Contact forces on a line: energy bounds for ABC with masses 1 : 3 : 4

Particles on a continuous line, at zero total momentum, have H = Σpᵢ²/2mᵢ − Σgᵢⱼ δ(xᵢ − xⱼ), with ħ = 1, masses m_A = 1, m_B = 3 and m_C = 4, and couplings g_AC = 4, g_BC = 1 and g_AB = 1, 2 or 5. Bound the bottom E of the spectrum of ABC, and test its stability.

Bounds given as decimals are rounded outwards (lower ones down, upper ones up), and decimal values of ε down. Percentages come from the printed numbers.

Pairs. If the kinetic energy is shared out as Σaᵢⱼpᵢⱼ², with pᵢⱼ conjugate to xᵢ − xⱼ, each attractive pair contributes at least −g²/4a. With μ the reduced mass, the naive a = 1/(4μ) drops the pairs' overall motion, and Hall and Post's a = (mᵢ + mⱼ)/(2μΣm) does not. Their optimized version also mixes spectators' momenta into each pᵢⱼ (particles are numbered alphabetically). Percentages are gaps to the best upper bound, relative to its size.
For g_AB = 1, the attractive pairs AB, AC and BC get a = (1/3, 5/16, 7/48) and E ≥ −3/4 − 64/5 − 12/7 ≥ −15.265 (73%), or a = (1/3, 25/64, 49/192) and E ≥ −3/4 − 256/25 − 48/49 ≥ −11.970 (35%). With p₁₂ = (p₁ − p₂)/2 + (1/8)p₃, p₁₃ = (p₁ − p₃)/2 − (1/4)p₂ and p₂₃ = (p₂ − p₃)/2 − (1/3)p₁, the shares can be a = (0.21676, 0.58979, 0.17013), rounded down, and E ≥ −9.405 (6.3%).
For g_AB = 2, the attractive pairs AB, AC and BC get a = (1/3, 5/16, 7/48) and E ≥ −3 − 64/5 − 12/7 = −613/35 (59%), or a = (1/3, 25/64, 49/192) and E ≥ −3 − 256/25 − 48/49 ≥ −14.22 (29%). With p₁₂ = (p₁ − p₂)/2 + (1/24)p₃, p₁₃ = (p₁ − p₃)/2 − (3/16)p₂ and p₂₃ = (p₂ − p₃)/2 − (2/9)p₁, the shares can be a = (0.3369, 0.5434, 0.1397), rounded down, and E ≥ −12.12 (10%).
For g_AB = 5, the attractive pairs AB, AC and BC get a = (1/3, 5/16, 7/48) and E ≥ −75/4 − 64/5 − 12/7 ≥ −33.27 (56%), or a = (1/3, 25/64, 49/192) and E ≥ −75/4 − 256/25 − 48/49 ≥ −29.97 (40%). With p₁₂ = (p₁ − p₂)/2 − (1/15)p₃, p₁₃ = (p₁ − p₃)/2 − (1/32)p₂ and p₂₃ = (p₂ − p₃)/2 + (1/28)p₁, the shares can be a = (0.5244, 0.4281, 0.09910), rounded down, and E ≥ −23.79 (11%).

Orderings. Cut space into the orderings of the particles, and split each contact's g into shares y and y′ for the two orderings that meet there. In one ordering, give the particles numbers u that step up by y from left to right. Completing the squares |∂ᵢΨ + 2mᵢuᵢΨ|², with Σmu shifted to 0, absorbs those shares and leaves the energy ε = −2[Σmu² − (Σmu)²/Σm], so E ≥ min ε. One choice is y = g/2. Another is Barta's, 2mᵢuᵢ = −∂ᵢ ln ψ for ψ = exp(−Σκᵢⱼ|xᵢ − xⱼ|) with κ = μg, and then ε is ψ's local energy. Mirror images are counted together.
For g_AB = 1, κ = 3/4 (AB), 16/5 (AC) and 12/7 (BC).
ordering | ε for y = g/2 | 2mu from ψ | its ε
ABC | −31/16 | −79/20, −27/28, 172/35 | −439/40
ACB | −151/16 | −79/20, 52/35, 69/28 | −509/56
BAC | −367/16 | −69/28, −49/20, 172/35 | −7.033
Halving is limited by BAC, where u = (0, 1/2, 5/2) and E ≥ −2[101/4 − (21/2)²/8] = −367/16 (159%). Barta's choice is limited by ABC, and gives E ≥ −439/40 (24%).
For g_AB = 2, κ = 3/2 (AB), 16/5 (AC) and 12/7 (BC).
ordering | ε for y = g/2 | 2mu from ψ | its ε
ABC | −15/4 | −47/10, −3/14, 172/35 | −197/14
ACB | −151/16 | −47/10, 52/35, 45/14 | −913/70
BAC | −127/4 | −45/14, −17/10, 172/35 | −433/70
Halving is limited by BAC, where u = (0, 1, 3) and E ≥ −2[37 − 13²/8] = −127/4 (188%). Barta's choice is limited by ABC, and gives E ≥ −197/14 (28%).
For g_AB = 5, κ = 15/4 (AB), 16/5 (AC) and 12/7 (BC).
ordering | ε for y = g/2 | 2mu from ψ | its ε
ABC | −231/16 | −139/20, 57/28, 172/35 | −27.87
ACB | −151/16 | −139/20, 52/35, 153/28 | −29.41
BAC | −1111/16 | −153/28, 11/20, 172/35 | −8.15
Halving is limited by BAC, where u = (0, 5/2, 9/2) and E ≥ −2[349/4 − (41/2)²/8] = −1111/16 (225%). Barta's choice is limited by ACB, and gives E ≥ −29.41 (38%).

Best shares. Maximizing min ε, with y + y′ ≥ g at each contact, is a convex problem, whose solution is rounded here. The last column compares its multipliers with the orderings' probabilities in the best one-term trial state, each rounded so that they add up to 1. For g_AB = 1:
ordering | y | ε | probability
ABC | 1.653, 0.682 | −8.897 | 0.273 / 0.239
ACB | 2.074, 0.318 | −8.897 | 0.435 / 0.436
BAC | −0.653, 1.926 | −8.891 | 0.292 / 0.325
So E ≥ −8.897, and with six decimals in y, E ≥ −8.895 (0.52%, 0.06 s).
For g_AB = 2:
ordering | y | ε | probability
ABC | 2.07, 0.58 | −11.25 | 0.315 / 0.274
ACB | 2.28, 0.42 | −11.20 | 0.417 / 0.400
BAC | −0.07, 1.72 | −11.13 | 0.268 / 0.326
So E ≥ −11.25, and with six decimals in y, E ≥ −11.20 (1.6%, 0.01 s).
For g_AB = 5:
ordering | y | ε | probability
ABC | 3.32, 0.35 | −22.11 | 0.374 / 0.344
ACB | 3.15, 0.65 | −22.02 | 0.366 / 0.317
BAC | 1.68, 0.85 | −22.05 | 0.260 / 0.339
So E ≥ −22.11, and with six decimals in y, E ≥ −22.06 (3.2%, 0.01 s).

Upper bounds. The state exp(−Σ c × gap between neighbours) is continuous if each rate c depends only on the two groups that the gap separates, and an ordering then has weight Π1/c, as does its mirror image.
For g_AB = 1, ψ has c = 79/20 (A|BC), 69/28 (B|AC) and 172/35 (C|AB), and the weighted mean of its unrounded ε gives E ≤ −8.782. Rates (3.8, 2.8, 5.1) give −8.827, and a sum of six such terms gives −8.849 (0.6 s).
For g_AB = 2, ψ has c = 47/10 (A|BC), 45/14 (B|AC) and 172/35 (C|AB), and the weighted mean of its ε gives E ≤ −10.78. Rates (4.4, 3.7, 5.4) give −10.95, and a sum of six such terms gives −11.02 (0.6 s).
For g_AB = 5, ψ has c = 139/20 (A|BC), 153/28 (B|AC) and 172/35 (C|AB), and the weighted mean of its unrounded ε gives E ≤ −20.39. Rates (6.4, 6.5, 6) give −21.10, and a sum of six such terms gives −21.37 (0.9 s).

Result. The same method bounds the fragments, whose energies are the break-up thresholds. For g_AB = 1, −8.895 ≤ E ≤ −8.849. The thresholds obey E(AC) ≥ −32/5, E(BC) ≥ −6/7 and E(AB) ≥ −3/8, so ABC is stable by at least 2.4. For g_AB = 2, −11.20 ≤ E ≤ −11.02. The thresholds obey E(AC) ≥ −32/5, E(AB) ≥ −3/2 and E(BC) ≥ −6/7, so ABC is stable by at least 4.6. For g_AB = 5, −22.06 ≤ E ≤ −21.37. The thresholds obey E(AB) ≥ −75/8, E(AC) ≥ −32/5 and E(BC) ≥ −6/7, so ABC is stable by at least 11.